Pairing of 28 active electrons in levels of a periodic 4×6 tight-binding lattice: quasi-spin bounds

Above three frozen levels, the model keeps six levels at ε = 0, 1, 2, 3, 4, 5 (in model units), with room for Ω = 6, 2, 6, 2, 2, 1 time-reversed pairs. All 28 electrons are paired (seniority 0). With p_j pairs in level j, and S₊ = Σ S_j₊ creating a pair in any state,
H = 2 p₂ + 4 p₃ + 6 p₄ + 8 p₅ + 10 p₆ − G S₊S₋, G = 0.25.
Bound the lowest energy E in this sector.

Bounds are rounded outwards (lower ones down, upper ones up), and the terms that go into them to the safe side. Gaps come from the printed numbers, unless stated otherwise.

The levels are quasi-spins 3, 1, 3, 1, 1, 1/2, with S_j₊S_j₋ = p_j(Ω_j − p_j + 1). The Fermi sea p = (6, 2, 6, 0, 0, 0) gives E ≤ 28 − 0.25·(6·1 + 2·1 + 6·1) = 24.5. The total quasi-spin is ≤ 19/2, so its Casimir gives S₊S₋ ≤ 14·6 = 84 and E ≥ 28 − 0.25·84 = 7. The state φ that attains 84 fills each level to 14/19, and has energy (14/19)·66 − 21 ≤ 27.64.

Pair vibrations (RPA). Close the lowest four levels, with 16 pairs and energy 40. Let b = S_j₋/√Ω_j above and S_j₊/√Ω_j below. Then b†b is at most the number of excitations and [b, b†] ≤ 1, so Bogoliubov's sum of squares for true bosons, if stable, still bounds H from below. Give the bosons the coupling 0.13, and bound the other 0.12 of G by the Casimir. The modes solve
6/z + 2/(z − 2) + 6/(z − 4) + 2/(z − 6) + 2/(8 − z) + 1/(10 − z) = 1/0.13.
At z = 6.911 the left side is at most 0.86819 + 0.40725 + 2.06115 + 2.19539 + 1.83655 + 0.32373 < 1/0.13, so this chemical potential is stable, and the roots below that are ≤ 0.555, 2.237, 4.891 and 6.911. Their shifts from the closed levels give the zero-point energy, and the two missing pairs count at the chemical potential, so E ≥ 40 − 2·6.911 − (0.555 − 0) − (2.237 − 2) − (4.891 − 4) − (6.911 − 6) − 0.12·84 ≥ 13.50.

Cauchy–Schwarz. Here the hole ordering S₊S₋ = S₋S₊ + 9 does better. With weights w = 0.19, 0.08, 0.29, 0.16, 0.16, 0.12 of sum 1, S₋S₊ ≤ Σ S_j₋S_j₊/w_j, so H ≥ Σ f_j(p_j) − 2.25 with convex f_j:
f₁ = −(0.25/0.19)(p + 1)(6 − p), increments −5.26, −2.63, 0, 2.63, 5.26, 7.89
f₂ = 2 p − (0.25/0.08)(p + 1)(2 − p), increments 2.00, 8.25
f₃ = 4 p − (0.25/0.29)(p + 1)(6 − p), increments 0.55, 2.28, 4.00, 5.72, 7.45, 9.17
f₄ = 6 p − (0.25/0.16)(p + 1)(2 − p), increments 6.00, 9.13
f₅ = 8 p − (0.25/0.16)(p + 1)(2 − p), increments 8.00, 11.13
f₆ = 10 p − (0.25/0.12)(p + 1)(1 − p), increments 12.08
The 14 smallest increments end at 8.00 (next: 8.25) and give p = (6, 1, 5, 1, 1, 0), so E ≥ 0 − 4.25 + 14.827 + 2.875 + 4.875 − 2.084 − 2.25 ≥ 13.99.

Two-level pieces. Write H as a sum of five pieces, each with one step of the spectrum and a share of G, so that E is at least the sum of their minima. With q pairs above level k, a piece is tridiagonal in q, for two quasi-spins that Perron–Frobenius makes maximal.
k | piece | quasi-spins | q | lowest ≥
1 | 2 q − 0.025 S₊S₋ | 3, 13/2 | 8 to 13 | 14.565
2 | 2 q − 0.055 S₊S₋ | 4, 11/2 | 6 to 11 | 9.119
3 | 2 q − 0.095 S₊S₋ | 7, 5/2 | 0 to 5 | −2.667
4 | 2 q − 0.0725 S₊S₋ | 8, 3/2 | 0 to 3 | −3.594
5 | 2 q − 0.0025 S₊S₋ | 9, 1/2 | 0 to 1 | −0.176
Piece 1 has diagonal (14.65, 16.625, 18.7, 20.875, 23.15, 25.525) and off-diagonal −0.025·(√270, 20, √396, √288, √130). Shifted by −14.565, its pivots are 0.0850, 0.0747, 0.789, 6.00, 8.55, 11 > 0.
Piece 4 has diagonal (−3.045, −1.9875, −0.64, 0.9975) and off-diagonal −0.0725·(√126, √208, √180). Shifted by 3.594, its pivots are 0.549, 0.400, 0.222, 0.33 > 0.
Piece 5 has diagonal (−0.175, 1.8025) and off-diagonal −0.0025·(√70). Shifted by 0.176, its pivots are 0.00100, 1.5 > 0.
Summing all five, E ≥ 17.24.

Barta. No off-diagonal element of H is positive, so E is at least the least local energy Hψ/ψ of any ψ > 0. With the amplitude Π x_j^p_j on each placement of the 14 pairs, Hψ/ψ = Σ 2ε_j p_j − G[14 + (Σ p_j/x_j)(Σ (Ω_j − p_j) x_j)]. For x = 1, 0.803, 0.6, 0.314, 0.214, 0.174, the five lowest of the 136 fillings p and the highest are
(6, 2, 2, 2, 2, 0): 40 − 0.25·(14 + 27.54·2.574) ≥ 18.77
(6, 2, 1, 2, 2, 1): 46 − 0.25·(14 + 31.62·3) ≥ 18.78
(6, 2, 4, 2, 0, 0): 32 − 0.25·(14 + 21.527·1.802) ≥ 18.80
(1, 2, 6, 2, 2, 1): 66 − 0.25·(14 + 34.954·5) ≥ 18.80
(6, 2, 6, 0, 0, 0): 28 − 0.25·(14 + 18.491·1.23) ≥ 18.81
(4, 2, 6, 0, 1, 1): 46 − 0.25·(14 + 26.911·2.842) ≥ 23.37
So E ≥ 18.77.

The projected BCS state (S₁₊ + 0.74 S₂₊ + 0.49 S₃₊ + 0.28 S₄₊ + 0.16 S₅₊ + 0.11 S₆₊)¹⁴|0⟩/14! has a squared norm of about 0.00123, the t¹⁴ coefficient of (1 + t)⁶ (1 + 0.5476 t)² (1 + 0.2401 t)⁶ (1 + 0.0784 t)² (1 + 0.0256 t)² (1 + 0.0121 t). It has ⟨p⟩ ≈ 5.68, 1.81, 4.80, 1.08, 0.508, 0.134 and, from unrounded values, Σ 2ε_j⟨p_j⟩ ≤ 34.6628 and ⟨S₊S₋⟩ ≥ 58.2911, so E ≤ 34.6628 − 0.25·58.2911 ≤ 20.091. Barta's least and greatest local energies Hψ/ψ for a converged ψ > 0 (136 components, 20 ms) give 20.064 ≤ E ≤ 20.065, with ⟨p⟩ ≈ 5.68, 1.81, 4.82, 1.07, 0.505, 0.125. That upper bound is a gain of 4.435 on the sea, of which this projected state misses 0.59%.

The column G = 0.25 gives the gap from each lower bound above to 20.065, as a share of that gain. The other two use their own gains, and retuned, unrounded bounds.
method | G = 0.0625 | G = 0.25 | G = 1 | time
Casimir | 4940% | 295% | 36% | <1 ms
bosons | 10% | 148% | 24% | 0.2 s
Cauchy–Schwarz | 1008% | 137% | 37% | 60 ms
two-level pieces | 264% | 64% | 2.8% | 0.1 s
Barta | 249% | 29% | 0.98% | 40 ms